The one-dimensional soft-Coulomb model of [H–Be–H]²⁺

Four electrons on a continuous line repel by w(r) = 1/√(r² + 2.25), in atomic units. Fixed nuclei of charges 1, 4 and 1 at x = −1.75, −0.25 and 1.75 attract each with v(x) = −1/√((x + 1.75)² + 2.25) − 4/√((x + 0.25)² + 2.25) − 1/√((x − 1.75)² + 2.25). E is the lowest singlet, and E′ the lowest triplet. Nuclear repulsion is not included.

Bounds, including those on v and orbital energies, are rounded outwards (lower ones down, upper ones up). Gaps come from the printed numbers.

Cutting the line at ±12 with Neumann conditions can only lower E, and v ≥ −0.507 outside. With one, two, three or four electrons out there, their repulsion dropped and the rest bounded as below, the energy is at least −7.196 − 0.507 = −7.703, −5.669 − 2 × 0.507 = −6.683, −3.111 − 3 × 0.507 = −4.632 or −4 × 0.507 = −2.028. So a lower bound for |x| < 12 holds on the whole line, up to −7.703.

At the nuclei, v(−1.75) = −2/3 − 4/√4.5 − 1/√14.5 = −2.815, v(−0.25) = −1/√4.5 − 8/3 − 1/√6.25 = −3.538 and v(1.75) = −1/√14.5 − 4/√6.25 − 2/3 = −2.529. Inside the cuts, orbitals 1 to 4 have energies of at least −3.111, −2.396, −1.871, −1.451. Dropping w gives E ≥ −2 × 3.111 − 2 × 2.396 = −11.014.

A preliminary trial state gives E ≤ −8.3. Bazley's inequality w ≥ P[P(w + c)⁻¹P]⁻¹P − c holds for any projection P and shift c > 0. If P keeps the orbital products with energy under the cutoff −8.3 + 6c, all others stay at or above −8.3, and a finite matrix gives the bound. Projected singly, the pairs in the orbitals (1,1,2,2), even or odd under exchange, would trade means for harmonic means:
pair | number | ⟨w⟩ | 1/⟨1/(w + 0.02)⟩ − 0.02
(1,1) even | 1 | 0.561 | 0.540
(1,2) odd | 3 | 0.480 − 0.059 ≈ 0.421 | 0.396
(1,2) even | 1 | 0.480 + 0.059 ≈ 0.539 | 0.511
(2,2) even | 1 | 0.455 | 0.399
First order is about −11.014 + 0.561 + 3 × 0.421 + 0.539 + 0.455 ≈ −8.196. The cutoff −8.18 keeps 51 singlets and gives −8.309. The best trial state's main configurations in the first eight orbitals have these uncertified weights.
orbitals | energy | in that matrix's lowest state | in the best trial state
(1,1,2,2) | −2 × 3.111 − 2 × 2.396 = −11.014 | 0.8821 | 0.8789
(1,1,2,4) | −2 × 3.111 − 2.396 − 1.451 = −10.069 | 0.0798 | 0.0812
(1,2,2,3) | −3.111 − 2 × 2.396 − 1.871 = −9.774 | 0.0253 | 0.0264
(1,1,3,3) | −2 × 3.111 − 2 × 1.871 = −9.964 | 0.0103 | 0.0105
(1,1,2,3) | −2 × 3.111 − 2.396 − 1.871 = −10.489 | 0.0015 | 0.0016
(1,1,4,4) | −2 × 3.111 − 2 × 1.451 = −9.124 | 0.0004 | 0.0005
(1,2,3,4) | −3.111 − 2.396 − 1.871 − 1.451 = −8.829 | 0.0002 | 0.0002
all others | – | 0.0004 | 0.0007

Rayleigh–Ritz with walls at ±12 gives upper bounds, and gaps are relative to w's effect, 2.71.
c | cutoff | Neumann states | lower | upper | gap | time
0.02 | −8.18 | 51 | −8.3084 | −8.3010 | 0.27% | 60 ms
0.15 | −7.4 | 124 | −8.3040 | −8.3015 | 0.092% | 80 ms
0.3 | −6.5 | 309 | −8.30263 | −8.30176 | 0.032% | 0.14 s
0.5 | −5.3 | 855 | −8.30211 | −8.30183 | 0.010% | 0.45 s
So −8.30211 ≤ E ≤ −8.30183. Removing electrons in turn (the least spin is lowest, by Lieb–Mattis) leaves [H–Be–H]³⁺ in [−7.19522, −7.19515], costing 1.10661 to 1.10696, then [H–Be–H]⁴⁺ in [−5.66815, −5.66814], costing 1.52700 to 1.52708, then [H–Be–H]⁵⁺ in [−3.11096, −3.11095], costing 2.55718 to 2.55720.

The same method encloses the other state.
state | bound without w (inside the cuts) | main orbitals and weight | lower | upper | minus E
lowest triplet | −10.489 | (1,1,2,3), 84% | −8.01146 | −8.01116 | [0.29037, 0.29095]

Moving the three nuclei gives:
spacings | nuclear repulsion | that plus E | E′ − E
0.5, 1 | 4w(0.5) + 4w(1) + w(1.5) = 5.2200 | [−3.60560, −3.60523] | [0.35456, 0.35623]
1, 1.5 | 4w(1) + 4w(1.5) + w(2.5) = 4.4474 | [−4.1480, −4.1469] | [0.3333, 0.3355]
1.5, 2 | 4w(1.5) + 4w(2) + w(3.5) = 3.748231 | [−4.55388, −4.55359] | [0.29037, 0.29095]
2, 2.5 | 4w(2) + 4w(2.5) + w(4.5) = 3.1828 | [−4.80272, −4.80196] | [0.23134, 0.23296]
3, 3.5 | 4w(3) + 4w(3.5) + w(6.5) = 2.3929 | [−4.99402, −4.99339] | [0.11852, 0.12074]
The total falls at each step outwards.